A particle in a polyomino of 19 squares

· · A B ·
C D E F G
H I J K ·
L M N O P
Q R S · ·

A to S are unit squares. Bound the lowest eigenvalue λ of the continuum −∇² in the lettered region, with ψ = 0 on its walls. Is the five-point finite-difference eigenvalue a bound here?

Bounds are rounded outwards (lower ones down, upper ones up). Gaps and percentages come from the printed bounds.

Enlarging the region lowers λ, so the enclosing 5×5 box gives λ ≥ π²(1/25 + 1/25) ≥ 0.7895. Rounding it into a disc of the same area 19 also lowers it (Faber–Krahn), so λ ≥ 2.4048²π/19 ≥ 0.9562. Along a wall-to-wall chord of length ℓ, the kinetic energy is at least π²/ℓ² per unit probability. Summed over the axis-parallel chords through a point, 1/ℓ² is 1/25 + 1/25 = 2/25 in E and N; 1/25 + 1/16 = 41/400 in C, D, F, J, L, M and O; 1/16 + 1/16 = 1/8 in H, I and K; 1/25 + 1/9 = 34/225 in S; 1/16 + 1/9 = 25/144 in Q and R; 1/25 + 1/4 = 29/100 in A; and no less in B, G and P. So λ ≥ 2π²/25 ≥ 0.7895.

The inscribed 4×3 rectangle CDEFHIJKLMNO gives λ ≤ 25π²/144 ≤ 1.714. A better trial state mixes the normalized ground states of three rectangles, each extended by zero: u₁ on CDEFHIJKLMNO (4×3, level 1.714), u₂ on CDEHIJLMNQRS (3×4, level 1.714) and u₃ on ABEFJKNO (2×4, level 3.085). Where they overlap, (∫uᵢuⱼ, ∫∇uᵢ·∇uⱼ) is (0.794, 0.980) for u₁u₂; (0.534, 0.660) for u₁u₃; (0.140, −0.456) for u₂u₃. These are rounded to the safe side, and ψ = 2u₁ + 5u₂ + 2u₃ has ∫ψ² ≥ 55.952 and ∫|∇ψ|² ≤ 77.806, so λ ≤ 1.391.

Hersch's method gives each shared edge its own number p, and adds p∫ψ² over that edge to the energy on one side and −p∫ψ² on the other, which changes nothing in total. Each square then separates into intervals with these Robin coefficients at their ends (∞ at walls), and λ is at least the lowest square's level. The table gives each interval's two coefficients and its ground state, with rounded constants and coordinates measured within the square, and adds up the exact levels, each rounded down.

square | x ends: ground state | y ends: ground state | level ≥
A | (∞, 0.38): sin(1.78x) | (−1.58, ∞): sinh(1.40(1−y)) | 3.171 − 1.956 = 1.215
B | (−0.38, ∞): sin(1.28(1−x)) | (−1.14, ∞): sinh(0.657(1−y)) | 1.645 − 0.432 = 1.213
C | (∞, −0.83): sin(0.702x) | (−0.75, ∞): sin(0.845(1−y)) | 0.492 + 0.713 = 1.205
D | (0.83, −0.42): sin(0.232x + 0.27) | (−0.58, ∞): sin(1.08(1−y)) | 0.053 + 1.159 = 1.212
E | (0.42, 0.52): cos(0.932x − 0.42) | (−0.43, 1.58): sin(0.581(1−y) + 0.35) | 0.868 + 0.338 = 1.206
F | (−0.52, 2.95): sin(0.698(1−x) + 0.23) | (−0.07, 1.14): cos(0.849y + 0.082) | 0.487 + 0.720 = 1.207
G | (−2.95, ∞): sinh(2.93(1−x)) | (∞, ∞): sin(πy) | −8.605 + 9.869 = 1.264
H | (∞, −0.82): sin(0.722x) | (0.08, 0.75): cos(0.831y − 0.096) | 0.520 + 0.689 = 1.209
I | (0.82, −0.04): cos(0.767x − 0.82) | (0.12, 0.58): cos(0.787y − 0.15) | 0.587 + 0.618 = 1.205
J | (0.04, 0.64): cos(0.756x − 0.053) | (0.25, 0.43): cos(0.798y − 0.30) | 0.570 + 0.636 = 1.206
K | (−0.64, ∞): sin(1.00(1−x)) | (0.15, 0.07): cos(0.463y − 0.31) | 1.005 + 0.214 = 1.219
L | (∞, −0.76): sin(0.828x) | (0.83, −0.08): cos(0.737y − 0.84) | 0.686 + 0.542 = 1.228
M | (0.76, 0.09): cos(0.841x − 0.73) | (0.85, −0.12): cos(0.708y − 0.88) | 0.707 + 0.501 = 1.208
N | (−0.09, 1.12): cos(0.827x + 0.11) | (1.29, −0.25): sin(0.726y + 0.51) | 0.683 + 0.527 = 1.210
O | (−1.12, 2.95): sinh(0.967(1−x) + 0.34) | (∞, −0.15): sin(1.47y) | −0.936 + 2.158 = 1.222
P | (−2.95, ∞): sinh(2.93(1−x)) | (∞, ∞): sin(πy) | −8.605 + 9.869 = 1.264
Q | (∞, −0.75): sin(0.845x) | (∞, −0.83): sin(0.702y) | 0.713 + 0.492 = 1.205
R | (0.75, 0.16): cos(0.883x − 0.70) | (∞, −0.85): sin(0.661y) | 0.780 + 0.436 = 1.216
S | (−0.16, ∞): sin(1.46(1−x)) | (∞, −1.29): sinh(0.960y) | 2.136 − 0.923 = 1.213

Hence λ ≥ 1.205, set by C, I and Q. Subdividing tightens this. Each row below uses the optimal p on its grid for the lower bound, and Rayleigh–Ritz with piecewise biquadratic functions for the upper one. Graded parts grow as 1:3:5:… from both ends.

parts per side | numbers p | functions | lower | upper | gap/upper | time
1 | 27 | 55 | 1.210 | 1.277 | 5.2% | 10 ms
2 equal | 130 | 261 | 1.234 | 1.270 | 2.8% | 20 ms
4 equal | 564 | 1129 | 1.250 | 1.267 | 1.3% | 50 ms
8 equal | 2344 | 4689 | 1.2588 | 1.2659 | 0.56% | 0.2 s
8 graded | 2344 | 4689 | 1.2616 | 1.2653 | 0.29% | 0.2 s
16 graded | 9552 | 19105 | 1.2641 | 1.2652 | 0.087% | 1.0 s

The certificate's 1.205 closes 81% of the gap between Faber–Krahn's 0.9562 and the upper bound 1.2652.

On a box, the five-point Laplacian always underestimates λ. On this region it gives, in floating point:

spacing | inner points | eigenvalue | verdict
1/2 | 55 | 1.2929 | too high
1/3 | 139 | 1.2848 | too high
1/4 | 261 | 1.2798 | too high
1/6 | 619 | 1.2744 | too high
1/8 | 1129 | 1.2717 | too high
1/12 | 2605 | 1.2692 | too high
1/16 | 4689 | 1.2680 | too high
1/24 | 10681 | 1.2668 | too high

So it is not a lower bound here.